Enclosing the natural occupation numbers of HSiSi⁻

HSiSi⁻ is linear, in the order H–Si–Si′ along z. It has Si–H = 1.52 Å and Si–Si′ = 2.08 Å. Ĥ is the Coulomb Hamiltonian of 10 electrons (20 more are frozen) in 9 orbitals: 7σ² 8σ² 9σ² 3π⁴ of Hartree–Fock (RHF) in aug-cc-pVDZ, and the 4 virtual combinations closest to the STO-3G space. Its rounded integrals define a finite-basis problem, not the continuum one. Energies are in mEh, with totals counted from E(RHF) = −578.363 Eh. The Fock levels are 7σ −509 (54% on Si), 8σ −376 (35% on H), 9σ −165 (68% on Si′), 3π −76 (56% on Si), 4π 389 (56% on Si′), 10σ 427 (38% on Si′) and 11σ 849 (55% on Si). Percentages are uncertified weights of orbitals on atoms and, below, of vectors in excitations i → a of the RHF determinant (only the largest are listed).

ψ is the lowest of 1436 ¹A₁ states (in C₂v), and n₁ ≥ … ≥ n₉ are the eigenvalues of its spin-summed one-electron density matrix. Given sharp floors L under its energy and β under the next level, bound them from the energies E and occupations of trial states φ: the normalized Møller–Plesset wavefunctions through a given order. Bounds are rounded outwards. Widths are taken from the printed bounds; other table entries, intermediate steps and diagnostics use unrounded values.

As an exception, sums of occupations come from their rounded bounds. The margin (±) from Weyl's inequality is rounded up.

The second ¹A₁ level (95% 3π → 4π), rounded down, is β = 161. A verified Cholesky factorization of Ĥ − β plus a rank-one term proves that only ψ lies below it (this step needs the whole matrix, and is not timed below). A converged Temple bound gives L ≈ −78.590. By Eckart, the angle between φ and ψ has sin²θ ≤ (E − L)/(β − L). Half of any orbital's occupation is a probability, sin²α, and no measurement separates two states by more than their angle, so α moves by at most θ. By min–max this holds for each n_k.

Order 2 lies 1.6640 above L, so θ ≤ arcsin √(1.6640/239.590) ≈ 0.08344. Its n₆ = 0.0453 has α = 0.1511, so ψ's lies between 2 sin²(0.1511 − θ) and 2 sin²(0.1511 + θ), in [0.009, 0.108]. Its n₅ = 1.9595 has α = 1.4279, so ψ's lies between 2 sin²(1.4279 − θ) and 2 sin²(1.4279 + θ), in [1.899, 1.993]. Weyl's inequality with the trace distance gives only n₆ = 0.0453 ± 0.167, which does not even prove it positive. The last column divides by the uncertified true n₆ = 0.0548.
φ | dimension | ms to find φ | E − L | θ ≤ | true θ (uncertified) | n₅ of φ | of ψ | n₆ of φ | of ψ | width/n₆
RHF | 1 | <0.1 | 78.6 | 0.610 | 0.29 | 2 | [1.343, 2] | 0 | [0, 0.657] | 12
order 1 | 78 | 3 | 9.94 | 0.206 | 0.10 | 1.9670 | [1.785, 2] | 0.0361 | [0, 0.223] | 4.1
order 2 | 751 | 5 | 1.66 | 0.0835 | 0.047 | 1.9595 | [1.899, 1.993] | 0.0453 | [0.009, 0.108] | 1.8
order 3 | 1380 | 7 | 0.361 | 0.0389 | 0.023 | 1.9549 | [1.928, 1.976] | 0.0505 | [0.028, 0.078] | 0.91
order 4 | 1436 | 9 | 0.0864 | 0.0190 | 0.012 | 1.9530 | [1.940, 1.964] | 0.0527 | [0.041, 0.066] | 0.46
order 6 | 1436 | 13 | 0.00584 | 0.00494 | 0.0031 | 1.9514 | [1.9483, 1.9545] | 0.0543 | [0.0511, 0.0576] | 0.12
order 8 | 1436 | 18 | 0.000418 | 0.00133 | 0.00081 | 1.9510 | [1.9502, 1.9519] | 0.0547 | [0.0538, 0.0556] | 0.033

With order 8's θ ≤ 0.00133:
occupation | φ's natural orbital | in φ | α | in ψ
n₁ | 72% 7σ | 1.9895 | 1.4982 | [1.98908, 1.98986]
n₂ | 68% 8σ | 1.9774 | 1.4642 | [1.9767, 1.9780]
n₃ | 85% 9σ | 1.9635 | 1.4352 | [1.9627, 1.9642]
n₄, n₅ | 100% 3π | 1.9510 | 1.4137 | [1.9502, 1.9519]
n₆, n₇ | 100% 4π | 0.0547 | 0.1661 | [0.0538, 0.0556]
n₈ | 100% 10σ | 0.0452 | 0.1509 | [0.0443, 0.0460]
n₉ | 100% 11σ | 0.0130 | 0.0808 | [0.01261, 0.01347]

The weak occupations, from n₆ on, add up to [0.1645, 0.1707], while 10 less the others gives [0.1641, 0.1712]. Between 0.02 and 1.98, a common rule for choosing active orbitals, lie n₂ to n₈, and provably no others. Lowering L by 0.1 would widen n₆ to [0.042, 0.069], by 1 to [0.020, 0.105] and by 10 to [0, 0.259].

Varying Si–Si′, with new orbitals, order 8 gives:
Si–Si′ | E − L | β − L | θ ≤ | n₅ of φ | of ψ | n₆ of φ | of ψ
1.80 Å | 0.000194 | 292 | 0.000816 | 1.9636 (3π) | [1.96317, 1.96405] | 0.0413 (4π) | [0.04084, 0.04178]
2.08 Å | 0.000418 | 240 | 0.00133 | 1.9510 (3π) | [1.9502, 1.9519] | 0.0547 (4π) | [0.0538, 0.0556]
2.40 Å | 0.00102 | 193 | 0.00231 | 1.9330 (3π) | [1.9313, 1.9347] | 0.0736 (4π) | [0.0718, 0.0753]
2.80 Å | 0.0116 | 155 | 0.00865 | 1.9088 (3π) | [1.901, 1.916] | 0.0986 (4π) | [0.091, 0.107]
3.30 Å | 0.0560 | 120 | 0.0216 | 1.8903 (3π) | [1.869, 1.910] | 0.1191 (4π) | [0.099, 0.141]

So n₆ rises at each step up to 2.80 Å.